A donor in a parabolic wire and a parallel magnetic field

The confinement has ω_x = 0.5 and ω_y = 1, and B = 1 lies along z. In effective atomic units and without spin, H = ½(p + A)² + 0.125x² + ½y² − 1/r, with A = (−(2/3)y, (1/3)x, 0). Enclose E, the lowest level with even parity under (x, y) → (−x, −y) and odd parity under z → −z, in the 3D continuum.

Bounds, including intermediate ones, are rounded outwards (lower ones down, upper ones up). Gaps and percentages come from the printed numbers.

Expanded, H = H₀ − 1/r with H₀ = ½p² + (13/72)x² + (13/18)y² + (1/3)x p_y − (2/3)y p_x. Its normal modes have Ω⁴ − 2.25Ω² + 0.25 = 0, or Ω = 0.34237 and 1.4604, and motion along z is free. So its spectrum in the sector starts at E₀ ≈ 0.9014.

By the diamagnetic inequality in the half-space z > 0, 0.215(p + A)² − 1/r ≥ −0.125/0.43. The rest of H is at least 0.6339, so E ≥ 0.3432. Giving 0.225p² to the attraction puts its level n = 2 at −0.125/0.45. Then H₀ − 0.225p² has Ω⁴ − 1.4375Ω² + 0.030625 = 0, or Ω = 0.14707 and 1.1899, so it's at least 0.6684. Together, E ≥ 0.3906. From above, the trial function r e^(−λr) with nℓ, m = 2p, 0 has ⟨H⟩ = 0.5λ² − 0.5λ + (65/48)/λ², and λ = 1.4 gives E ≤ 0.9710.

To prove E ≥ ε, show that H − ε has no negative eigenvalue. For a share t of the kinetic energy, write H − ε = [t(p² + λ²)/2 − 1/r] + W. The bracket is diagonal in the Sturmians, which are Coulomb functions with the common exponent λ and ⟨1/r⟩ = 1. Its entries are tλn − 1, with n = radial nodes + ℓ + 1, so only the first few are negative. If W ≥ 0, then W ≥ WP(PWP)⁻¹PW for any projector P (Aronszajn), and with P on a few Sturmians that leaves a finite matrix. For one function φ, with w = ⟨s, Wφ⟩ on each Sturmian s, the determinant changes sign, so that one negative eigenvalue is lifted, if ⟨φ, Wφ⟩ + Σw²/(tλn − 1) < 0. Sturmians left out of a table have w = 0.

Take t = 0.21, λ = 1.8 and ε = 0.44. Then H₀ − 0.105p² has Ω⁴ − (449/240)Ω² + 0.121336 = 0, or Ω = 0.259376 and 1.34297, so it's at least 0.80117. That is at least ε + tλ²/2 = 0.7802, so W ≥ 0. For the single Sturmian φ with nℓ, m = 2p, 0,
  Wφ = [2.844/r − 2.06 + (13/72)x² + (13/18)y² + (1/3)x p_y − (2/3)y p_x]φ.
The table has each operator's element between s and φ at λ = 1. By scaling, w is their sum with the weights −2.06/1.8 ≈ −1.1444, (13/72)/1.8³ ≈ 0.030959, (13/18)/1.8³ ≈ 0.12384, (1/3)/1.8 ≈ 0.18519 and (−2/3)/1.8 ≈ −0.37037, plus 2.844 for s = φ.
s (nℓ, m) | overlap | x² | y² | x p_y | y p_x | w | tλn − 1 | w²/(tλn − 1)
2p, 0 | 2 | 3 | 3 | 0 | 0 | 1.020 | −0.244 | −4.264
3p, 0 | −1 | −9/2 | −9/2 | 0 | 0 | 0.4478 | 0.134 | 1.496
4p, 0 | 0 | 9√10/10 | 9√10/10 | 0 | 0 | 0.4406 | 0.512 | 0.3792
4f, 2 | 0 | 2√3 | −2√3 | √3/2 | √3/2 | −0.4821 | 0.512 | 0.4539
4f, 0 | 0 | −6√10/5 | −6√10/5 | 0 | 0 | −0.5874 | 0.512 | 0.6739
4f, −2 | 0 | 2√3 | −2√3 | −√3/2 | −√3/2 | −0.1614 | 0.512 | 0.05088
5p, 0 | 0 | −3√5/10 | −3√5/10 | 0 | 0 | −0.1038 | 0.89 | 0.01211
5f, 2 | 0 | −√6/2 | √6/2 | 0 | 0 | 0.1138 | 0.89 | 0.01455
5f, 0 | 0 | 3√5/5 | 3√5/5 | 0 | 0 | 0.2077 | 0.89 | 0.04847
5f, −2 | 0 | −√6/2 | √6/2 | 0 | 0 | 0.1138 | 0.89 | 0.01455
The last column and ⟨φ, Wφ⟩ = 1.020 add up to −0.10 < 0. That lifts the bracket's only negative entry, so E ≥ 0.44.

Now P takes all Sturmians with n ≤ N. The upper bound is Rayleigh–Ritz's in the same shells, with its own λ, and both are checked in interval arithmetic.
N | functions | λ | t | lower | upper | gap/binding | seconds, given λ
2 | 1 | 1.7 | 0.23 | 0.45 | 0.98 | 1.8 | 0.02
3 | 2 | 1.3 | 0.3 | 0.48 | 0.90 | 1.5 | 0.02
4 | 6 | 1.9 | 0.163 | 0.528 | 0.708 | 0.63 | 0.03
6 | 19 | 1.9 | 0.15 | 0.560 | 0.645 | 0.30 | 0.03
8 | 44 | 2.5 | 0.087 | 0.588 | 0.626 | 0.13 | 0.03
11 | 110 | 2 | 0.12 | 0.6044 | 0.6181 | 0.048 | 0.06
15 | 280 | 2.5 | 0.08 | 0.6116 | 0.6146 | 0.010 | 0.3
18 | 489 | 3 | 0.058 | 0.61331 | 0.61399 | 0.0024 | 1
With E₀ ≈ 0.901388, the binding energy obeys 0.28739 ≤ E₀ − E ≤ 0.28808, and relative gaps use its lower end. The earlier lower bounds fall short of the best upper one by 94% (diamagnetic inequality), 78% (shared kinetic energy) and 61% (one-function projection).

Keeping only the lowest angular momenta, at N = 15 and the same λ, with t searched afresh:
max ℓ | its weight in ψ at N = 18 (uncertified) | lower | upper
1 | 0.7472 | 0.45 | 0.88
3 | 0.1891 | 0.530 | 0.691
5 | 0.0467 | 0.573 | 0.642
7 | 0.0123 | 0.594 | 0.625
9 | 0.0034 | 0.6042 | 0.6181

The best Ritz function's moments (uncertified), with the first trial's in brackets, are ⟨1/r⟩ ≈ 0.467 (0.700), ⟨x²⟩ ≈ 0.732 (0.765), ⟨y²⟩ ≈ 0.404 (0.765), ⟨z²⟩ ≈ 7.35 (2.30) and ⟨L_z⟩ ≈ 0.00706 (0).

Other levels, bounded the same way:
sector | level | lower | upper | level − E ≥ | ≤
even m, even in z | 1 | −0.07600 | −0.07599 | −0.68999 | −0.68930
odd m, even in z | 1 | 0.69981 | 0.69990 | 0.08582 | 0.08659
odd m, odd in z | 1 | 1.006 | 1.018 | 0.392 | 0.405

Varying B:
B | E₀ | binding at least | at most
0.35 | 0.7701 | 0.2783 | 0.2802
0.7 | 0.8276 | 0.2822 | 0.2845
1 | 0.9014 | 0.28739 | 0.28808
1.4 | 1.026 | 0.2937 | 0.2980